A lower bound worked in full for carbodiimide (HNCNH), (4e, 4o)

The model geometry is C2, with these bond lengths in Å: each C–N 1.22; N1–H1, N2–H2 0.99. Angles: N1–C–N2 180°, H1–N1–C 126°. Dihedral: H1–N1–N2–H2 −98°. H is the Coulomb Hamiltonian of 4 electrons in the 4 natural orbitals of a ¹A CASSCF/def2-SVP solution, with 9 inner orbitals (5 a, 4 b) kept full.

Orbitals (C2 labels; main atomic weights):
1 (b): nonbonding; N 2p 90%
2 (a): nonbonding; N 2p 86%, N 2s 8%
3 (b): π*(C–N); C 2p 52%, N 2p 37%
4 (a): π*(C–N); C 2p 51%, N 2p 39%

With E_pq = Σ_σ a†_pσ a_qσ, and leaving out the constant energy of the nuclei and inner orbitals, H = Σ h_pq E_pq + ½ Σ (pq|rs)(E_pq E_rs − δ_qr E_ps). The integrals below, rounded to whole millihartrees (mEh), define this finite model, whose lower bounds say nothing about the continuum. Those not related to them by permutation symmetry are zero.
h₁₁ = −1608, h₂₂ = −1621, h₃₃ = −1183, h₄₄ = −1173, h₁₃ = 19, h₂₄ = 19
(11|11) = 433, (22|22) = 436, (33|33) = 457, (44|44) = 459, (11|22) = 396, (11|33) = 396, (11|44) = 423, (22|33) = 423, (22|44) = 398, (33|44) = 425
(12|12) = 22, (13|13) = 15, (14|14) = 121, (23|23) = 123, (24|24) = 18, (34|34) = 22
(11|13) = −15, (11|24) = −8, (12|14) = −10, (12|23) = −10, (12|34) = 16, (13|22) = −9, (13|24) = 13, (13|33) = 1, (13|44) = −7, (14|23) = 99, (14|34) = −22, (22|24) = −16, (23|34) = −23, (24|33) = −8, (24|44) = 1

Enclose its lowest singlet energy E by a trial state and a certificate short enough to check.

Energy bounds are rounded outwards (lower ones down, upper ones up), and floors on eigenvalues and the certificate's constant are rounded down. Gaps come from the printed energies.

The determinant Φ with occupations |2200⟩ has E₀ = 2h₁₁ + 2h₂₂ + (11|11) + (22|22) + 4(11|22) − 2(12|12) = −4049. These orthogonal functions have its spin:
E₃₂E₄₁Φ, with squared norm 4 and coupling to Φ −2(13|24) + 4(14|23) = 370
E₃₂²Φ/2, with coupling to Φ (23|23) = 123, lies −2h₂₂ + 2h₃₃ − (22|22) + (33|33) − 4(11|22) + 4(11|33) + 2(12|12) − 2(13|13) = 911 above it
E₄₁²Φ/2, with coupling to Φ (14|14) = 121
E₃₁²E₄₂²Φ/4, with coupling to Φ 0
On Φ and these, H − E₀ has the lower triangle [0; 370, 4522; 123, 364, 911; 121, 364, 0, 912; 0, 370, 121, 123, 1909]. The coefficients 1, −0.06, −0.11, −0.1, 0.03 give E ≤ −4049 − 51.2154/1.0374 ≤ −4098.36. Full CI, which is numerically exact, gives E ≤ −4100.104, so the correlation energy E₀ − E is 51.104 mEh.

On 4 electrons, H is a sum over pairs of K = (h + h′)/3 + v, where h and h′ act on the pair's two electrons and v is their repulsion. A singlet has on average 3 singlet and 3 triplet pairs. Each costs at least K's lowest eigenvalue for its spin (the D condition). The normalized pair 11 has 2×(−1608)/3 + 433 = −639.0, and 12 has (−1608 − 1621)/3 + 396 ± 22. Here are K's blocks, as rounded lower triangles, each with a floor on its eigenvalues that was proved by exact elimination.
Singlet 11, 13, 22, 24, 33, 44: [−639.0; −12.3, −519.3; 22.0, −14.1, −644.7; −14.1, 115.0, −13.7, −515.3; 15.0, 10.4, 123.0, −32.5, −331.7; 121.0, −31.1, 18.0, 10.4, 22.0, −323.0] ≥ −699.4
Singlet 12, 14, 23, 34: [−658.3; −11.7, −383.0; −12.7, 29.0, −388.7; 112.0, −22.7, −24.7, −338.3] ≥ −693.8
Triplet 12, 14, 23, 34: [−702.3; 8.3, −625.0; −7.3, 3.0, −634.7; −86.0, 21.3, −21.3, −382.3] ≥ −727.6
Triplet 13, 24: [−549.3; −83.0, −551.3] ≥ −633.4
So E ≥ −3×699.4 − 3×727.6 = −4281.0, a gap of 354% of the correlation energy.

Holes give the Q condition. The full shell has the Fock elements F₁₁ = −1608 + 433 + 2×396 − 22 + 2×396 − 15 + 2×423 − 121 = 1097, F₂₂ = −1621 + 436 + 2×396 − 22 + 2×423 − 123 + 2×398 − 18 = 1086, F₃₃ = −1183 + 457 + 2×396 − 15 + 2×423 − 123 + 2×425 − 22 = 1602, F₄₄ = −1173 + 459 + 2×423 − 121 + 2×398 − 18 + 2×425 − 22 = 1617, F₁₃ = 5 and F₂₄ = 5, and the energy tr(h + F) = −183. Its 4 holes have −F for h and the same repulsion, and form 3 singlet and 3 triplet pairs.
Singlet 11, 13, 22, 24, 33, 44: [−298.3; −23.6, −488.7; 22.0, −14.1, −288.0; −14.1, 115.0, −25.0, −485.0; 15.0, −0.9, 123.0, −32.5, −611.0; 121.0, −31.1, 18.0, −0.9, 22.0, −619.0] ≥ −678.3
Singlet 12, 14, 23, 34: [−309.7; −19.7, −360.7; −20.7, 29.0, −350.0; 112.0, −30.7, −32.7, −626.0] ≥ −665.2
Triplet 12, 14, 23, 34: [−353.7; 0.3, −602.7; 0.7, 3.0, −596.0; −86.0, 13.3, −13.3, −670.0] ≥ −695.5
Triplet 13, 24: [−518.7; −83.0, −521.0] ≥ −602.9
So E ≥ −183 − 3×678.3 − 3×695.5 = −4304.4, a gap of 400%.

Subtracting squares first does better. Let γ_pq = ⟨E_pq⟩ and Γ_pq,rs = Σ_στ ⟨a†_pσ a†_qτ a_sτ a_rσ⟩ = Γ_qp,sr = Γ_rs,pq in a real state, so that ⟨H⟩ = Σ h_pq γ_pq + ½ Σ (pr|qs) Γ_pq,rs. ‖B‖² is ⟨B†B⟩ summed over any spin components, P†_pq = a†_p↑a†_q↓ + a†_q↑a†_p↓ (one term if p = q), and σ_pq = a†_p σ a_q with Pauli's matrices.
s₁ = ‖E₂₃ + 0.98E₁₄ + 0.25E₃₂ + 0.24E₄₁‖² = 0.0576γ₁₁ + 0.0625γ₂₂ + γ₃₃ + 0.9604γ₄₄ + 1.018Γ₁₄,₄₁ + 1.0625Γ₂₃,₃₂ + 0.4704Γ₁₁,₄₄ + 0.97Γ₁₂,₄₃ + 2.08Γ₁₃,₄₂ + 0.5Γ₂₂,₃₃
s₂ = ‖P†₁₁ + 0.24P†₂₂ + 0.12P†₄₄ + 0.08P†₃₃‖² = 1.0784 − γ₁₁ − 0.0576γ₂₂ − 0.0064γ₃₃ − 0.0144γ₄₄ + 0.5Γ₁₁,₁₁ + 0.0288Γ₂₂,₂₂ + 0.0032Γ₃₃,₃₃ + 0.0072Γ₄₄,₄₄ + 0.24Γ₁₁,₂₂ + 0.08Γ₁₁,₃₃ + 0.12Γ₁₁,₄₄ + 0.0192Γ₂₂,₃₃ + 0.0288Γ₂₂,₄₄ + 0.0096Γ₃₃,₄₄
s₃ = ‖E₁₂ + 0.97E₄₃ − 0.21E₂₃ − 0.11E₁₄‖² = γ₂₂ + 0.985γ₃₃ + 0.0121γ₄₄ − 0.22γ₂₄ + Γ₁₂,₂₁ + 0.0121Γ₁₄,₄₁ + 0.0441Γ₂₃,₃₂ + 0.9409Γ₃₄,₄₃ − 0.22Γ₁₂,₄₁ − 0.42Γ₁₃,₂₂ + 1.94Γ₁₃,₂₄ + 0.0462Γ₁₃,₄₂ − 0.2134Γ₁₃,₄₄ − 0.4074Γ₂₃,₃₄
s₄ = ‖σ₂₃ + 0.38σ₁₄ − 0.14σ₃₂ − 0.09σ₄₁‖² = 0.0243γ₁₁ + 0.0588γ₂₂ + 3γ₃₃ + 0.4332γ₄₄ − 0.305Γ₁₄,₁₄ − 0.1525Γ₁₄,₄₁ − 2.0392Γ₂₃,₂₃ − 1.0196Γ₂₃,₃₂ + 0.2052Γ₁₁,₄₄ + 0.5728Γ₁₂,₃₄ + 0.2864Γ₁₂,₄₃ − 1.5704Γ₁₃,₂₄ − 0.7852Γ₁₃,₄₂ + 0.84Γ₂₂,₃₃
s₅ = ‖E₁₄ + 0.14E₃₂ + 0.11E₄₁ − 0.1E₂₁‖² = 0.0221γ₁₁ + 0.0196γ₂₂ + γ₄₄ + 0.01Γ₁₂,₂₁ + 1.0121Γ₁₄,₄₁ + 0.0196Γ₂₃,₃₂ − 0.2Γ₁₁,₂₄ + 0.22Γ₁₁,₄₄ − 0.022Γ₁₂,₄₁ + 0.28Γ₁₂,₄₃ − 0.028Γ₁₃,₂₂ + 0.0308Γ₁₃,₄₂
s₆ = ‖E₂₃ + 0.14E₄₁ + 0.12E₃₂ − 0.1E₂₁‖² = 0.0296γ₁₁ + 0.0144γ₂₂ + γ₃₃ − 0.2γ₁₃ + 0.01Γ₁₂,₂₁ + 0.0196Γ₁₄,₄₁ + 1.0144Γ₂₃,₃₂ − 0.2Γ₁₂,₂₃ − 0.028Γ₁₂,₄₁ + 0.28Γ₁₂,₄₃ − 0.024Γ₁₃,₂₂ + 0.0336Γ₁₃,₄₂ + 0.24Γ₂₂,₃₃
s₇ = ‖P†₂₂ − 0.25P†₁₁ + 0.11P†₃₃ + 0.03P†₄₄‖² = 1.0755 − 0.0625γ₁₁ − γ₂₂ − 0.0121γ₃₃ − 0.0009γ₄₄ + 0.03125Γ₁₁,₁₁ + 0.5Γ₂₂,₂₂ + 0.00605Γ₃₃,₃₃ + 0.00045Γ₄₄,₄₄ − 0.25Γ₁₁,₂₂ − 0.0275Γ₁₁,₃₃ − 0.0075Γ₁₁,₄₄ + 0.11Γ₂₂,₃₃ + 0.03Γ₂₂,₄₄ + 0.0033Γ₃₃,₄₄
s₈ = ‖P†₂₄ − 0.45P†₂₂‖² = 2.2025 − 1.2025γ₂₂ − γ₄₄ + 0.9γ₂₄ + 0.10125Γ₂₂,₂₂ + Γ₂₄,₂₄ + Γ₂₄,₄₂ − 0.9Γ₂₂,₂₄
s₉ = ‖E₁₄ − 0.89E₂₃ − 0.19E₁₂ + 0.11E₄₃‖² = 0.0361γ₂₂ + 0.8042γ₃₃ + γ₄₄ − 0.38γ₂₄ + 0.0361Γ₁₂,₂₁ + Γ₁₄,₄₁ + 0.7921Γ₂₃,₃₂ + 0.0121Γ₃₄,₄₃ − 0.38Γ₁₂,₄₁ + 0.3382Γ₁₃,₂₂ − 0.0418Γ₁₃,₂₄ − 1.78Γ₁₃,₄₂ + 0.22Γ₁₃,₄₄ − 0.1958Γ₂₃,₃₄

In ⟨H⟩ − 118.5s₁ − 98s₂ − 44s₃ − 25.9s₄ − 103s₅ − 86s₆ − 16s₇ − 14.8s₈ − 12s₉, these coefficients change:
constant: −1.0784×98 − 1.0755×16 − 2.2025×14.8 ≥ −155.49
γ₁₁: −1608 − 0.0576×118.5 + 98 − 0.0243×25.9 − 0.0221×103 − 0.0296×86 + 0.0625×16 ≈ −1521.28
γ₂₂: −1621 − 0.0625×118.5 + 0.0576×98 − 44 − 0.0588×25.9 − 0.0196×103 − 0.0144×86 + 16 + 1.2025×14.8 − 0.0361×12 ≈ −1638.18
γ₃₃: −1183 − 118.5 + 0.0064×98 − 0.985×44 − 3×25.9 − 86 + 0.0121×16 − 0.8042×12 ≈ −1517.37
γ₄₄: −1173 − 0.9604×118.5 + 0.0144×98 − 0.0121×44 − 0.4332×25.9 − 103 + 0.0009×16 + 14.8 − 12 ≈ −1397.33
γ₁₃: 38 + 0.2×86 = 55.2
γ₂₄: 38 + 0.22×44 − 0.9×14.8 + 0.38×12 = 38.92
Γ₁₁,₁₁: 216.5 − 0.5×98 − 0.03125×16 = 167
Γ₁₂,₂₁: 22 − 44 − 0.01×103 − 0.01×86 − 0.0361×12 ≈ −24.32
Γ₁₄,₁₄: 423 + 0.305×25.9 ≈ 430.9
Γ₁₄,₄₁: 121 − 1.018×118.5 − 0.0121×44 + 0.1525×25.9 − 1.0121×103 − 0.0196×86 − 12 ≈ −114.15
Γ₂₂,₂₂: 218 − 0.0288×98 − 0.5×16 − 0.10125×14.8 ≈ 205.68
Γ₂₃,₂₃: 423 + 2.0392×25.9 ≈ 475.82
Γ₂₃,₃₂: 123 − 1.0625×118.5 − 0.0441×44 + 1.0196×25.9 − 0.0196×103 − 1.0144×86 − 0.7921×12 ≈ −77.2
Γ₂₄,₂₄: 398 − 14.8 = 383.2
Γ₂₄,₄₂: 18 − 14.8 = 3.2
Γ₃₃,₃₃: 228.5 − 0.0032×98 − 0.00605×16 ≈ 228.09
Γ₃₄,₄₃: 22 − 0.9409×44 − 0.0121×12 ≈ −19.54
Γ₄₄,₄₄: 229.5 − 0.0072×98 − 0.00045×16 ≈ 228.79
Γ₁₁,₂₂: 22 − 0.24×98 + 0.25×16 = 2.48
Γ₁₁,₂₄: −20 + 0.2×103 = 0.6
Γ₁₁,₃₃: 15 − 0.08×98 + 0.0275×16 = 7.6
Γ₁₁,₄₄: 121 − 0.4704×118.5 − 0.12×98 − 0.2052×25.9 − 0.22×103 + 0.0075×16 ≈ 25.64
Γ₁₂,₂₃: −20 + 0.2×86 = −2.8
Γ₁₂,₃₄: 26 − 0.5728×25.9 ≈ 11.16
Γ₁₂,₄₁: −20 + 0.22×44 + 0.022×103 + 0.028×86 + 0.38×12 ≈ −1.09
Γ₁₂,₄₃: 198 − 0.97×118.5 − 0.2864×25.9 − 0.28×103 − 0.28×86 ≈ 22.72
Γ₁₃,₂₂: −20 + 0.42×44 + 0.028×103 + 0.024×86 − 0.3382×12 ≈ −0.63
Γ₁₃,₂₄: 32 − 1.94×44 + 1.5704×25.9 + 0.0418×12 ≈ −12.19
Γ₁₃,₄₂: 198 − 2.08×118.5 − 0.0462×44 + 0.7852×25.9 − 0.0308×103 − 0.0336×86 + 1.78×12 ≈ −14.88
Γ₁₃,₄₄: −44 + 0.2134×44 − 0.22×12 ≈ −37.25
Γ₂₂,₂₄: −32 + 0.9×14.8 = −18.68
Γ₂₂,₃₃: 123 − 0.5×118.5 − 0.0192×98 − 0.84×25.9 − 0.24×86 − 0.11×16 ≈ 17.71
Γ₂₂,₄₄: 18 − 0.0288×98 − 0.03×16 ≈ 14.7
Γ₂₃,₃₄: −46 + 0.4074×44 + 0.1958×12 ≈ −25.72
Γ₃₃,₄₄: 22 − 0.0096×98 − 0.0033×16 ≈ 21.01
Sharing each, unrounded, among its equal moments gives new integrals, and a new K.
Singlet 11, 13, 22, 24, 33, 44: [−680.18; −8.20, −601.88; 2.48, −0.45, −680.76; 0.42, −13.53, −4.04, −625.44; 7.60, 14.42, 17.71, −32.53, −555.40; 25.64, −26.34, 14.70, 10.59, 21.01, −473.98] ≥ −683.95
Singlet 12, 14, 23, 34: [−681.47; −2.06, −656.12; −1.20, 29.00, −653.24; 16.94, −19.80, −14.38, −566.11] ≥ −683.94
Triplet 12, 14, 23, 34: [−632.83; −0.97, −427.82; −1.60, 3.00, −498.83; −5.78, 24.20, −11.35, −527.02] ≥ −633.19
Triplet 13, 24: [−631.88; 1.35, −631.84] ≥ −633.22
So E ≥ −155.49 − 3×683.95 − 3×633.22 = −4107.00, a gap of 13%, and with the short trial state −4107.00 ≤ E ≤ −4098.36.

What each square buys, with the weights optimized afresh each time:
square | E ≥ with those up to it | E ≥ with all but it
s₁ | −4151.3 | −4185.6
s₂ | −4144.9 | −4145.3
s₃ | −4125.5 | −4141.5
s₄ | −4122.9 | −4112.7
s₅ | −4117.1 | −4113.8
s₆ | −4110.3 | −4113.2
s₇ | −4109.3 | −4109.6
s₈ | −4107.8 | −4108.4
s₉ | −4106.8 | −4107.8

A semidefinite program over all squares of aa, a†a† and a†a (DQG) certifies −4101.366 (a gap of 2.5%, in 0.05 s). Adding T1 and T2′, the sums of two squares of cubic operators whose three-electron terms cancel, gives −4100.405 (a gap of 0.59%, in 0.1 s).